Particular solutions in a convex quadrilateral

The vertices are A(0, 0), B(5, 0), C(8, 3) and D(0, 3), anticlockwise. Enclose the lowest eigenvalues of the continuum −∇² with hard walls.

Bounds are rounded outwards (lower ones down, upper ones up), and the relative error ε is rounded up.

In polar coordinates about a corner, with θ = 0 on the next side and continuous across the polygon, write [ν] = J_ν(1.17r) sin νθ. If ν is a multiple of 180°/angle, this vanishes on both adjacent sides. The sum u of the terms below solves −∇²u = 1.17²u exactly, and is fitted to be small on the walls. Every fit starts from an accurate finite-element estimate of the level.

corner | angle | terms | r, θ at (3, 1.5) | value there
A | 90° | 0.54[2] − 0.45[4] + 1.24[6] − 2.09[8] | 3.354, 26.6° | 0.072
B | 135° | 1.51[4/3] − 1.09[8/3] − 0.09[4] − 1.4[16/3] − 0.79[20/3] + 2.16[8] | 2.500, 98.1° | 0.915
C | 45° | none | 5.220, 16.7° | 0
D | 90° | 0.01[2] − 0.02[4] + 0.02[6] | 3.354, 63.4° | 0.009

side | u at its midpoint, corner by corner | proved bound on its size along the side
AB | −0.0021 | 0.0023
BC | −0.0106 + 0.0052 = −0.0054 | 0.0056
CD | −0.2938 + 0.2920 = −0.0018 | 0.0049
DA | 0.0034 | 0.0043

On the disc of radius 1.5 about (3, 1.5), the angular mean of u is 0.996 J₀(1.17r), whose square integrates to 0.996²π×1.5²(J₀² + J₁²), with J₀ = 0.366 and J₁ = 0.580 at the rim. So ‖u‖ ≥ 1.81. Then ε = (wall maximum)√area/‖u‖ ≤ 0.0056√19.5/1.81 ≤ 0.014, and Moler–Payne puts a level between 1.17²/(1 ± ε), in [1.350, 1.389]. It is λ₁, since finite elements prove λ₂ ≥ 2.13. Longer sums, with the wavenumber refitted, give:

terms | relative error ε | lower | upper | time
16 | 0.0049 | 1.358 | 1.373 | 70 ms
24 | 0.00012 | 1.36533 | 1.36567 | 0.1 s
32 | 3.4×10⁻⁶ | 1.3654989 | 1.3655083 | 0.1 s
40 | 9.5×10⁻⁷ | 1.3655023 | 1.3655050 | 0.3 s

With one corner left out and all 32 terms placed at the others, ε is 0.018 without B (ν = 4/3), 2.0×10⁻⁶ without C (ν = 4), 5.6×10⁻⁷ without A (ν = 2) and 3.4×10⁻⁷ without D (ν = 2).

Higher levels are enclosed in the same way, and numbered by finite-element bounds on their neighbours.

level | the one before ≤ | the next ≥ | ε, 40 terms | enclosure
2 | 1.37 | 3.31 | 4.5×10⁻⁶ | 2.149626 to 2.149646
3 | 2.15 | 4.56 | 6.1×10⁻⁶ | 3.360654 to 3.360696
4 | 3.37 | 4.78 | 7.8×10⁻⁶ | 4.639270 to 4.639344